Moment bounds for ions of spin 1/2 and 1 joined by a ligand at 80°

The cluster has five orbitals and seven electrons, with model parameters in eV:
- ion A: orbital d₁ at ε = −1; U = 4
- ligand L: orbitals x and y at ε = −6; U = 4, J = 1.2
- ion B: orbitals d₁ and d₂ at ε = −3.8; U = 4, J = 0.6
Each atom has Σ εᵢnᵢ + U Σ nᵢ↑nᵢ↓, plus Kanamori's (U − 5J/2)nᵢnⱼ − 2J Sᵢ·Sⱼ + J(c†ᵢ↑c†ᵢ↓cⱼ↓cⱼ↑ + h.c.) for each pair of its orbitals. The hopping −t Σσ (c†ᵢσ cⱼσ + h.c.) has t = 0.51 for A(d₁)–L(x); t = −0.51 for B(d₁)–L(x); t = 0.61 for A(d₁)–L(y) and B(d₁)–L(y); t = −0.1 for A(d₁)–B(d₁).

E(S) is this finite model's lowest energy with total spin S, measured from −18.4 eV, the rounded minimum without hopping. Do high-degree operators on single atoms or bilinears between atoms give the better lower bound?

Bounds are rounded outwards (lower ones down, upper ones up). Gaps and percentages come from the printed numbers, and those marked ≤ are rounded up.

Writing n(s) for n electrons with spin s, the interacting atoms have these lowest energies at and near their fillings:
- A: 0(0) at 0; 1(1/2) at −1; 2(0) at 2
- L: 2(0) at −9.2; 2(1) at −11.6; 3(1/2) at −12; 4(0) at −12
- B: 1(1/2) at −3.8; 2(0) at −4.2; 2(1) at −5.4; 3(1/2) at −2.4

Without hopping, a lowest state has 1(1/2) on A, 4(0) on L and 2(1) on B, at −1 − 12 − 5.4. With it, numerical eigenvectors give E(1/2) ≤ −0.40404 and E(3/2) ≤ −0.39212. For certified lower bounds we minimize ⟨H⟩ over symmetric moments that make ⟨X†Y⟩ positive semidefinite for X and Y in one list for the whole cluster, in a state annihilated by Σnᵢ − 7, by the total Sᶻ − S and S⁺, and by operators that lead to an impossible sector. The list always has 1, c, c† and the bilinears within each atom.

One route adds the bilinears between atoms, which gives the D, Q and G conditions. The other makes each interacting atom's density matrix positive, and adds the spin-½ parts of its cubic operators c†cc and quintic ones c†c†ccc, with adjoints, in which just one orbital, a hopping one, appears an odd number of times. For example, with L's orbitals numbered in order, the commutator of c₁↑ with that atom's energy is −6c₁↑ + 4n₁↓c₁↑ + 0.4n₂↑c₁↑ + 1.6n₂↓c₁↑ − 1.2S⁻₂c₁↓ + 1.2c†₁↓c₂↓c₂↑. Spin dressing adds Sᶻc↑ + S⁻c↓, with an ion's spin and another atom's hopping electron.

constraints | moments for each S | seconds | E(1/2) ≥ | E(3/2) ≥ | gap/|E(1/2)|
atomic density matrices | 127, 127 | 0.2 | −0.619 | −0.3934 | 53%
those + cubic | 277, 277 | 0.6 | −0.4268 | −0.39215 | 5.6%
those + cubic + quintic | 549, 549 | 1.9 | −0.4249 | −0.39213 | 5.2%
DQG | 273, 273 | 0.4 | −0.40405 | −0.39213 | ≤0.01%
DQG + atomic density matrices | 285, 285 | 0.9 | −0.40405 | −0.39213 | ≤0.01%
both routes | 645, 645 | 4.0 | −0.40405 | −0.39213 | ≤0.01%
both + spin dressing | 847, 847 | 6.6 | −0.40405 | −0.39213 | ≤0.01%

For the doublet, which hopping takes down to −0.404 eV, DQG ends within 0.01 meV, while the atomic route leaves 20.86 meV. The trial states put the quartet 11.92 meV above the doublet, and the table proves at least 11.91 meV. These are some uncertified optimal moments for S = 1/2, each rounded on its own, where a hop is Σσ (c†c + h.c.).

mean of | first row | with cubic | DQG | last row | trial state, symmetrized
electrons in A(d₁) | 1.000 | 1.029 | 1.056 | 1.056 | 1.056
electrons in L(x) | 1.984 | 1.951 | 1.960 | 1.960 | 1.960
electrons in L(y) | 1.864 | 1.917 | 1.926 | 1.926 | 1.926
electrons in B(d₁) | 1.000 | 1.036 | 1.057 | 1.057 | 1.057
electrons in B(d₂) | 1.153 | 1.067 | 1.000 | 1.000 | 1.000
spin squared on A | 0.750 | 0.725 | 0.705 | 0.705 | 0.705
spin squared on B | 1.799 | 1.861 | 1.925 | 1.925 | 1.925
hop A(d₁)–L(x) | 0.093 | 0.289 | 0.259 | 0.259 | 0.259
hop A(d₁)–L(y) | 0.691 | 0.431 | 0.392 | 0.392 | 0.392
hop A(d₁)–B(d₁) | −1.482 | −0.256 | −0.201 | −0.201 | −0.201
hop L(x)–B(d₁) | −0.090 | −0.282 | −0.258 | −0.258 | −0.258
spin product of A and B | −0.856 | −0.889 | −0.912 | −0.912 | −0.912

Scaling every hopping changes the comparison as follows, leaving out S = 3/2 (within 1 meV throughout).

S | factor | E(S) ≤ | with cubic | gap | DQG | gap
1/2 | 0.25 | −0.026742 | −0.02706 | 1.2% | −0.026743 | ≤0.01%
1/2 | 0.5 | −0.10577 | −0.1084 | 2.5% | −0.10578 | ≤0.01%
1/2 | 2 | −1.40655 | −1.591 | 13% | −1.40657 | ≤0.01%
1/2 | 4 | −4.84958 | −5.113 | 5.4% | −4.84972 | ≤0.01%